Landau levels with both Rashba and Dresselhaus coupling

An electron in the continuum plane has H = ½π² + 0.4(σ_xπ_y − σ_yπ_x) + ½(σ_xπ_x − σ_yπ_y) + ½σ_z, with π = p + ½(−y, x) for a field B = 1, Pauli matrices σ and ħ = m = e = 1. With n the Landau index, the parity (−1)ⁿσ_z is conserved. Enclose E, the third Landau level of parity +1.

Bounds, including intermediate ones, are rounded outwards (lower ones down, upper ones up). Relative gaps come from the printed numbers.

The state (n, σ_z) has energy (n + ½) + ½σ_z. The Rashba term joins (n, ↑) to (n + 1, ↓), with the squared element 2·1·0.4²(n + 1) = 0.32(n + 1). The Dresselhaus term joins (n, ↓) to (n + 1, ↑), with ½(n + 1). The sector is a chain with energies aᵢ and bonds bᵢ from i to i + 1:
i | n, spin | aᵢ | bᵢ²
0 | 0, ↑ | 1 | 0.32
1 | 1, ↓ | 1 | 1
2 | 2, ↑ | 3 | 0.96
3 | 3, ↓ | 3 | 2
4 | 4, ↑ | 5 | 1.6
5 | 5, ↓ | 5 | 3
6 | 6, ↑ | 7 | 2.24
7 | 7, ↓ | 7 | 4
8 | 8, ↑ | 9 | 2.88
9 | 9, ↓ | 9 | 5
10 | 10, ↑ | 11 | 3.52
11 | 11, ↓ | 11 | 6

Cutting the chain gives upper bounds. For lower bounds, Cauchy–Schwarz trades each bond b of the tail for shifts −w and −b²/w of its two sites. If the tail then stays above ε, there are at most as many levels below ε as negative pivots dᵢ = aᵢ − ε − bᵢ²/dᵢ₊₁.

Keep 5 sites, with w alternating between 0.66 and 0.68 from b₄ on. Site 5 becomes 5 − 0.68 − 1.6/0.66 ≥ 1.895, and site 6 becomes 7 − 0.66 − 3/0.68 ≥ 1.928. Every two sites these rise by 1.0 and 0.53. At ε = 1.876:
  d₄ = 3.124 − 0.66 ≈ 2.464
  d₃ = 1.124 − 2/2.464 ≈ 0.312312
  d₂ = 1.124 − 0.96/0.312312 ≈ −1.94985
  d₁ = −0.876 + 1/1.94985 ≈ −0.36314
  d₀ = −0.876 + 0.32/0.36314 ≈ 0.0052
With two negative pivots, E ≥ 1.876. The plain cut at ε = 1.970 has
  d₄ = 3.03
  d₃ = 1.03 − 2/3.03 ≈ 0.369934
  d₂ = 1.03 − 0.96/0.369934 ≈ −1.56506
  d₁ = −0.97 + 1/1.56506 ≈ −0.33105
  d₀ = −0.97 + 0.32/0.33105 ≈ −0.0034
With three negative pivots, E ≤ 1.970.

Keep 10 sites, with w alternating between 0.58 and 0.42 from b₉ on. Site 10 becomes 11 − 0.42 − 5/0.58 ≥ 1.9593103, and site 11 becomes 11 − 0.58 − 3.52/0.42 ≥ 2.0390476. Every two sites these rise by 0.28 and 0.48. At ε = 1.8785778:
  d₉ = 7.1214222 − 0.58 ≈ 6.5414222
  d₈ = 7.1214222 − 2.88/6.5414222 ≈ 6.68115097
  d₇ = 5.1214222 − 4/6.68115097 ≈ 4.5227229612
  d₆ = 5.1214222 − 2.24/4.5227229612 ≈ 4.62614534594
  d₅ = 3.1214222 − 3/4.62614534594 ≈ 2.472934144467
  d₄ = 3.1214222 − 1.6/2.472934144467 ≈ 2.474417505767
  d₃ = 1.1214222 − 2/2.474417505767 ≈ 0.313151164357
  d₂ = 1.1214222 − 0.96/0.313151164357 ≈ −1.944189905
  d₁ = −0.8785778 + 1/1.944189905 ≈ −0.364224754
  d₀ = −0.8785778 + 0.32/0.364224754 ≈ 0.00000060
With two negative pivots, E ≥ 1.8785778. The plain cut at ε = 1.8785799 has
  d₉ = 7.1214201
  d₈ = 7.1214201 − 2.88/7.12142 ≈ 6.7170064
  d₇ = 5.1214201 − 4/6.7170064 ≈ 4.52591672
  d₆ = 5.1214201 − 2.24/4.52591672 ≈ 4.626492743
  d₅ = 3.1214201 − 3/4.626492743 ≈ 2.4729807386
  d₄ = 3.1214201 − 1.6/2.4729807386 ≈ 2.4744275962
  d₃ = 1.1214201 − 2/2.4744275962 ≈ 0.3131523604
  d₂ = 1.1214201 − 0.96/0.3131523604 ≈ −1.944180296
  d₁ = −0.8785799 + 1/1.944180296 ≈ −0.364224312
  d₀ = −0.8785799 + 0.32/0.364224312 ≈ −0.00000044
With three negative pivots, E ≤ 1.8785799.

In exact arithmetic, with gaps relative to the cyclotron energy 1:
sites | first w | lower | upper | relative gap | seconds
3 | 1.6 | 1.3 | 3.5 | 2.2 | 0.03
4 | 0.83 | 1.86 | 2.37 | 0.51 | 0.04
5 | 0.66 | 1.876 | 1.970 | 0.094 | 0.03
6 | 0.67 | 1.877 | 1.900 | 0.023 | 0.04
8 | 0.6 | 1.87857 | 1.87891 | 3.4e-4 | 0.03
10 | 0.58 | 1.8785778 | 1.8785799 | 2.1e-6 | 0.03
12 | 0.56 | 1.8785778687 | 1.8785778751 | 6.4e-9 | 0.03

The eigenstate's weights on sites 0 to 9 are about 0.0772, 0.1862, 0.0492, 0.4822, 0.1575, 0.0412, 0.0058, 6.3e-4, 5.7e-5 and 3.8e-6 (uncertified). They give ⟨σ_z⟩ ≈ −0.420.

The first three levels of each parity:
parity | level | lower | upper
+1 | 1 | 0.18930 | 0.18931
+1 | 2 | 1.24107 | 1.24108
+1 | 3 | 1.87857 | 1.87858
−1 | 1 | −0.26046 | −0.26045
−1 | 2 | 0.98143 | 0.98144
−1 | 3 | 2.30853 | 2.30854
The ground level has parity −1, and the first gap lies between 0.44975 and 0.44977, against 1 without spin–orbit coupling.